A one-dimensional cluster A₃B₃ with contact forces

The real line holds three bosons A of mass 1 and three bosons B of mass 4. H = Σpᵢ²/2mᵢ + Σgᵢⱼδ(xᵢ − xⱼ) over 15 pairs (ħ = 1), where g(AA) = −1, g(AB) = −4 and g(BB) = 2. Is A₃B₃ stable, and where is the bottom E of its spectrum?

Decimal bounds, including those on the margin of stability, are rounded outwards (lower ones down, upper ones up). Percentages come from the printed bounds.

A pair of reduced mass μ has the cusp exp(−κ|x|), with κ = −μg: κ(AA) = 1 × 1/2 = 1/2, κ(AB) = 4 × 4/5 = 16/5 and κ(BB) = −2 × 2 = −4. So A₂ is bound at −½ × 1/2 × 1 = −1/4 and AB is bound at −½ × 16/5 × 4 = −32/5.

Hall–Post: the internal kinetic energy is the sum of the pairs' relative ones with weights (mᵢ + mⱼ)/15, and each weight divides that pair's energy. Dropping the BB repulsion leaves E ≥ −3 × (1/4)/(2/15) − 9 × (32/5)/(1/3) = −7137/40 = −178.4250.

Barta: E is at least the least Hψ/ψ of any positive ψ. The product ψ of the 15 cusps cancels every δ, and decays in each gap at the rate a = Σκ of the pairs spanning it. With vᵢ = −∂ᵢ ln ψ/mᵢ, the ten orderings up to reflection have
ordering | a | v | Hψ/ψ = −Σ½mv² | probability, rounded to sum to 1
AAABBB | 53/5, 101/5, 144/5, 56/5, 8/5 | −53/5, −48/5, −43/5, 22/5, 12/5, 2/5 | −949/5 | 0.0035
AABABB | 53/5, 101/5, 9, 56/5, 8/5 | −53/5, −48/5, 14/5, −11/5, 12/5, 2/5 | −661/5 | 0.0112
AABBAB | 53/5, 101/5, 9, 29/5, 8/5 | −53/5, −48/5, 14/5, 4/5, 21/5, 2/5 | −3209/25 | 0.0216
AABBBA | 53/5, 101/5, 9, 29/5, 53/5 | −53/5, −48/5, 14/5, 4/5, −6/5, 53/5 | −4457/25 | 0.0033
ABAABB | 53/5, 29/5, 9, 56/5, 8/5 | −53/5, 6/5, −16/5, −11/5, 12/5, 2/5 | −1961/25 | 0.0391
ABABAB | 53/5, 29/5, 9, 29/5, 8/5 | −53/5, 6/5, −16/5, 4/5, 21/5, 2/5 | −373/5 | 0.0755
ABABBA | 53/5, 29/5, 9, 29/5, 53/5 | −53/5, 6/5, −16/5, 4/5, −6/5, 53/5 | −3113/25 | 0.0114
ABBAAB | 53/5, 29/5, 9, 29/5, 8/5 | −53/5, 6/5, −4/5, 16/5, 21/5, 2/5 | −373/5 | 0.0755
BAAABB | 8/5, 29/5, 9, 56/5, 8/5 | −2/5, −21/5, −16/5, −11/5, 12/5, 2/5 | −713/25 | 0.2589
BAABAB | 8/5, 29/5, 9, 29/5, 8/5 | −2/5, −21/5, −16/5, 4/5, 21/5, 2/5 | −617/25 | 0.5000
The least value, in AAABBB, proves E ≥ −949/5 = −189.8000. The probabilities go as 1/Πa, and averaging with their unrounded values gives E ≤ −40.9824.

The v need not be a gradient. Squaring ∂ᵢ + mᵢvᵢ proves E ≥ −max Σ½mv² whenever the separation speeds of two neighbours, before and after their exchange, add up to at least −2g: 2 for AA, 8 for AB and −4 for BB. The optimum rounds to this, with v reversed and negated in mirror images.
ordering | v | Σ½mv²
AAABBB | −7.34, −6.34, −5.34, 3.38, 1.38, 0 | 87.951
AABABB | −8.61, −7.61, 0.01, −0.71, 3.11, 1.11 | 88.08275
AABBAB | −8.41, −7.41, 1.17, −0.83, 3.35, 2.78 | 88.00175
AABBBA | −7.2, −6.2, 2.53, 0.53, −1.47, 7.1 | 88.0304
ABAABB | −9.16, −2.34, −1.96, −0.96, 3.68, 1.68 | 88.0152
ABABAB | −9.46, −1.99, −2.57, 0.56, 3.92, 3.45 | 88.08385
ABABBA | −8.87, −1.31, −2.04, 1.96, −0.04, 8.43 | 88.0703
ABBAAB | −8.66, −0.52, −2.52, 2.35, 3.35, 3.79 | 87.8401
BAAABB | −4.4, −3.22, −2.22, −1.22, 4.04, 2.04 | 88.079
BAABAB | −4.33, −3.8, −2.8, 1.2, 3.94, 3.8 | 88.1596
In AABBBA, for instance, AA has 2 × 1 = 2, AB has 8.73 − 0.73 = 8 with ABABBA, BB has 2 × (−2) = −4 and BA has 8.57 − 0.57 = 8 with AABBAB. Hence E ≥ −88.1596.

For an upper bound, let the rate in a gap depend freely on the two groups that it separates: a = 9 for A–A₂B₃, 9.5 for B–A₃B₂, 17.3 for A₂–AB₃, 12.8 for AB–A₂B₂, 17.9 for B₂–A₃B, 25 for A₃–B₃ and 15.6 for A₂B–AB₂.
ordering | probability | v | Σ½mv² | contacts Σga
AAABBB | 0.0425 | −9, −8.3, −7.7, 1.775, 2.1, 2.375 | 131.0 | −9 − 17.3 − 100 + 35.8 + 19 = −71.5
AABABB | 0.0680 | −9, −8.3, 0.425, −2.3, 2.1, 2.375 | 98.05 | −9 − 69.2 − 62.4 − 71.6 + 19 = −193.2
AABBAB | 0.0952 | −9, −8.3, 0.425, 0.7, 3.3, 2.375 | 93.01 | −9 − 69.2 + 31.2 − 51.2 − 38 = −136.2
AABBBA | 0.1004 | −9, −8.3, 0.425, 0.7, 0.95, 9 | 118.6 | −9 − 69.2 + 31.2 + 25.6 − 36 = −57.4
ABAABB | 0.0920 | −9, −0.95, −2.8, −2.3, 2.1, 2.375 | 68.97 | −36 − 51.2 − 15.6 − 71.6 + 19 = −155.4
ABABAB | 0.1286 | −9, −0.95, −2.8, 0.7, 3.3, 2.375 | 63.93 | −36 − 51.2 − 62.4 − 51.2 − 38 = −238.8
ABABBA | 0.1358 | −9, −0.95, −2.8, 0.7, 0.95, 9 | 89.51 | −36 − 51.2 − 62.4 + 25.6 − 36 = −160
ABBAAB | 0.1286 | −9, −0.95, −0.7, 2.8, 3.3, 2.375 | 63.93 | −36 + 25.6 − 62.4 − 12.8 − 38 = −123.6
BAAABB | 0.0871 | −2.375, −3.3, −2.8, −2.3, 2.1, 2.375 | 43.39 | −38 − 12.8 − 15.6 − 71.6 + 19 = −119
BAABAB | 0.1218 | −2.375, −3.3, −2.8, 0.7, 3.3, 2.375 | 38.35 | −38 − 12.8 − 62.4 − 51.2 − 38 = −202.4
The unrounded entries give E ≤ −76.1674, and sums of 3, 8 and 24 such functions, which lack in–out correlation between identical particles, give −77.3373, −77.8386 and −78.2142 (1.2 s).

Against E ≤ −78.2142, relative gaps are 128% for Hall–Post, 143% for Barta and 13% for the unrounded v, whose bound is −88.0274 (40 ms). Dropping the BB repulsion lowers that to −109.213. Uncertified, the optimum's multipliers (and the trial state) give probability 0.164 (0.147) to ABABBA, 0.096 (0.127) to ABBAAB and 0.100 (0.127) to ABABAB, the trial state's three likeliest orderings, while ⟨δ⟩ is 3.74 (3.56) for AA, 4.92 (4.62) for AB and 2.06 (3.54) for BB.

The same bound on the fragments gives thresholds of at least −56.2106 for B + A₃B₂, at least −51.1520 for A + A₂B₃, at least −39.4051 for AB + A₂B₂, at least −29.5122 for A₂B + AB₂, at least −25.2528 for B₂ + A₃B, at least −22.5014 for A₂ + AB₃ and −1 for A₃ + B₃. So A₃B₃ is stable, by at least 22.0036, or about 28% of |E|.